Zero-point energy of ⁸⁵Rb¹⁶O⁻ from local energies

The ³Π state of ⁸⁵Rb¹⁶O⁻, not rotating and with electron spin ignored, is modelled in cm⁻¹ on the whole line by

H = −1.803 d²/dx² + V, V = 10070y² − 800y³ + 700y⁴, y = 1 − e⁻ˣ < 1.

Here x = 1.2(r − 2.632) for a bond length r in Å, and the reduced mass 13.46 u gives the kinetic coefficient K = 1.803. V was fitted to CCSD(T)/def2-TZVPPD energies from 2.31 to 3.27 Å (rms error 1 cm⁻¹ about its unrounded minimum) and made to keep a single well outside that range; the rounded numbers define H.

Enclose the lowest eigenvalue E₀, and test the spectroscopic formulas for ⁸⁵Rb¹⁶O⁻ against it. All claims are about this model, not about experiment.

Bounds, including any figure marked "at least", are rounded outwards (lower ones down, upper ones up). Slacks and percentages come from the printed numbers.

Expanding, V = 10070(x² − 1.079x³ + 0.772x⁴ + …). Perturbation theory then gives levels Y₀₀ + ωₑ(v + ½) − ωₑxₑ(v + ½)², with ωₑ = 2√(1.803·10070) = 269.489963, ωₑxₑ = 1.851193 and Dunham's constant Y₀₀ = 0.062415.

A Morse curve D(y − η)² has levels (2v + 1)√(KD)(1 − η) − K(v + ½)². With D = 9845.4 and η = 0.00012, V minus that curve is about −0.0001418 + 2.363y + 224.6y² − 800y³ + 700y⁴, which is at least −0.007 (lowest at y = −0.005). So

E₀ ≥ √(1.803·9845.4)·0.99988 − 1.803/4 − 0.007 ≥ 132.76.

For A = d/dx + W(y), H = K A†A + U with U = V − KW² + K(1 − y)dW/dy, so E₀ ≥ min U. A linear W repeats the Morse comparison. A term wy² in W would cancel the −800y³ at w ≈ −2.97, and keeps U bounded below for |w| < √(700/1.803) = 19.7. Take

W = −0.5396 + 74.79y − 2.96y²,
U ≈ 134.3214 + 0.006073y − 10.25y² − 1.709y³ + 684.2y⁴.

U has minima 134.2836 at y = −0.086 and 134.2824 at y = 0.087, so E₀ ≥ 134.282. That removes 96% of the Morse bound's slack. It is still 0.062 under the best upper bound below, 134.3439428. In an uncertified grid solution the discarded K⟨A†A⟩ accounts for 7.0×10⁻⁵ cm⁻¹, and the rest is the mean of U above the bound.

From above, take φ = exp(−74.34x − 74.9e⁻ˣ). Integrating by parts, 149.8⟨yⁿ⁺¹⟩ = (1.12 − n)⟨yⁿ⟩ + n⟨yⁿ⁻¹⟩, so ⟨y⟩ = 0.007477, ⟨y²⟩ = 0.006681557, ⟨y³⟩ = 6.057×10⁻⁵ and ⟨y⁴⟩ = 0.0001330. The kinetic energy is 1.803·74.34/2, and

E₀ ≤ ⟨H⟩ ≈ 67.01751 + 67.28328 − 0.04846 + 0.09313, at most 134.3455.

The local energy Hφ/φ ≈ 134.479 + 16.21y − 44.85y² − 800y³ + 700y⁴ has variance σ² = 1.2660. Also V ≥ 9850(y − 0.0003)² − 0.1, which puts E₁ above 395.5. Temple's inequality, E₀ ≥ ⟨H⟩ − σ²/(E₁ − ⟨H⟩), then lowers ⟨H⟩ by 1.2660/(395.5 − 134.3455) ≈ 0.00485, to E₀ ≥ 134.3406.

Now multiply φ by a polynomial F(y). Any positive ψ gives Barta's bound E₀ ≥ min Hψ/ψ, which is the factorization with W = −ψ′/ψ; a linear program chooses F for it. Temple's bound uses the F of lowest energy (Ritz's). Each slack is the distance below 134.3439428, relative to the anharmonic shift |E₀ − ωₑ/2| = 0.401.

degree ≤ | Barta | slack | Temple | slack | Ritz (upper) | time
0 | −11.43 | 36400% | 134.3406 | 0.83% | 134.3455 | 200 ms
2 | 5.83 | 32000% | 134.3405 | 0.86% | 134.3455 | 400 ms
4 | none better | – | 134.3439425 | 7.5×10⁻⁵% | 134.3439428 | 600 ms
6 | none better | – | 134.3439427 | 2.5×10⁻⁵% | 134.3439428 | 900 ms
8 | none better | – | 134.3439427 | 2.5×10⁻⁵% | 134.3439428 | 1.8 s

As x → ∞ (y → 1) the local energy tends to V(1) − Kp² = 9970 − 1.803·74.34² = 5.8366132 for every F that is positive at y = 1, because φ decays faster than the true state. No Barta bound of this form can pass that value.

No Barta bound in the table passes Temple's for φ alone. For ⁸⁵Rb¹⁶O⁻ the best enclosure is 134.3439427 ≤ E₀ ≤ 134.3439428 cm⁻¹. Hence ωₑ/2 = 134.745 is too high by at least 0.40, ωₑ/2 − ωₑxₑ/4 = 134.2822 is too low by at least 0.061 and ωₑ/2 − ωₑxₑ/4 + Y₀₀ = 134.344598 is too high by at least 0.00065.

Gaps and ratios use the printed bounds unless stated. Intermediate decimals and uncertified values are each rounded from full precision. The final lower bound is the table's at degree 6, and the worked certificates are lower rungs.